Blume–Capel model on the tetragonal hyperhoneycomb net, with J₁, J₁′, h and D

The infinite tetragonal hyperhoneycomb net has sites (0,1,−1), (0,0,0), (0,0,2), (1,0,3), repeated with periods (2,0,0), (0,2,0) and (1,1,6), with metric R² = 3x² + 3y² + z². Each site has a spin S = 0 or ±1, and H = Σ J SᵢSⱼ + Σ D Sᵢ² − Σ h Sᵢ, counting each pair once, with couplings labelled by symmetry class.

class | R² | example | pairs per site
1 | 4 | (0,1,−1) to (0,0,0), Δz = ±1 | 1
1′ | 4 | (0,0,0) to (0,0,2), Δz = ±2 | 1/2

Bound the ground-state energy per site, E₀, for (J₁, J₁′, h, D) = (4, 2, 9, 2), (3, −1, 4, 1) and (3, 3, 2, 1).

With spatial averages M = ⟨S⟩, Q = ⟨S²⟩ and C = ⟨SᵢSⱼ⟩, the energy per site is E = J₁C₁ + (1/2)J₁′C₁′ − hM + DQ. An inequality that holds in every state of a small cluster can be averaged over all the cluster's symmetry images. That makes it a linear constraint on these moments in any configuration, periodic or not. Below, a, b, c, … are the values on a cluster's sites, in order, and brackets give the classes of their pairs. Each step adds a constraint that the last optimum violates, and minimizes E again. The steps were picked from a wider search, with the final certificate known.

For (4, 2, 9, 2), E = −9M + 2Q + 4C₁ + C₁′. Term by term, E ≥ −14 at the moments (M, Q, C₁, C₁′) = (1, 0, −1, −1).
On the site a (0,0,0), the integer N = a has ⟨N⟩ = M and ⟨N²⟩ = Q, so N(N−1) ≥ 0 gives L₁ = −M + Q ≥ 0. It was −1 at the last optimum; now linear programming gives E ≥ −12 at (1, 1, −1, −1).
On (0,1,−1), (0,0,0) [in class 1], (a+b−1)(a+b−2) ≥ 0 gives L₂ = 1 − 3M + Q + C₁ ≥ 0. It was −2; now E ≥ −6 at (1/3, 1, −1, −1).
On the sites of L₂, (a+b)(a+b−1) ≥ 0 gives L₃ = −M + Q + C₁ ≥ 0. It was −1/3; now E ≥ −11/2 at (1/2, 1, −1/2, −1).
On (0,0,0), (0,0,2) [in class 1′], (a+b)(a+b−1) ≥ 0 gives L₄ = −M + Q + C₁′ ≥ 0. It was −1/2; now E ≥ −5 at (1/2, 1, −1/2, −1/2).
On the sites of L₂, −a − b + ab ≥ −1 in all 3² states, so L₅ = 1 − 2M + C₁ ≥ 0. It was −1/2; now E ≥ −7/2 at (1/2, 1/2, 0, 0).
The certificate is E + 7/2 = (1/2)L₁ + (1/2)L₃ + L₄ + (7/2)L₅, in which no term is negative. From above, a search of periodic cells suggests S = +1 where z ≡ 2 mod 3; otherwise S = 0 (4-site cell). Per cell SᵢSⱼ sums to 0 over 4 and 0 over 2 pairs, which matches the optimum, so E₀ = −7/2.
Relative to the ordering energy (a uniformly random configuration’s energy minus this one’s), 4/3 + 7/2 = 29/6, the gap went 217%, 176%, 52%, 41%, 31%, 0, and dropping one constraint reopens it to 10% (L₃), 21% (L₄) or 31% (L₅). Dropping just L₁ costs nothing. For general couplings the multipliers are (h + D − 2J₁ − J₁′)/2 on L₁, (2J₁ − h + D)/2 on L₃, J₁′/2 on L₄ and (h − D)/2 on L₅. Varying h alone, the proof holds for 8 ≤ h ≤ 10. Below 8 the structure is beaten by S = −1 where z ≡ 0 mod 3; otherwise S = +1 (4-site cell), with moments (0, 1, −1, −1).

For (3, −1, 4, 1), E = −4M + Q + 3C₁ − (1/2)C₁′. With L₁ to L₅, E ≥ −5/2 at (0, 1, −1, 1).
The certificate is E + 5/2 = 2L₃ + L₅ + (1 − Q) + (1/2)(1 − C₁′). Take S = −1 where z ≡ 0 mod 2; otherwise S = +1 (4-site cell). Per cell SᵢSⱼ sums to −4 over 4 and 2 over 2 pairs, which matches the optimum, so E₀ = −5/2.
Relative to the ordering energy, 2/3 + 5/2 = 19/6, dropping one constraint reopens the gap to 32% (L₃) or 16% (L₅). As M = L₃ − L₅ + (1 − Q), any configuration within ε of E₀ has −ε ≤ M ≤ ε.

For (3, 3, 2, 1), E = −2M + Q + 3C₁ + (3/2)C₁′. With L₁ to L₅, E ≥ −7/2 at (0, 1, −1, −1).
The certificate is E + 7/2 = 2L₃ + (1 − Q) + (1 + C₁) + (3/2)(1 + C₁′). Take S = −1 where z ≡ 0 mod 3; otherwise S = +1 (4-site cell). Per cell SᵢSⱼ sums to −4 over 4 and −2 over 2 pairs, which matches the optimum, so E₀ = −7/2.
For general couplings the multipliers are h on L₃, h − D on (1 − Q), J₁ − h on (1 + C₁) and J₁′/2 on (1 + C₁′). Varying h alone, the proof holds for 1 ≤ h ≤ 3.

The searches whose results were kept took 0.3 s.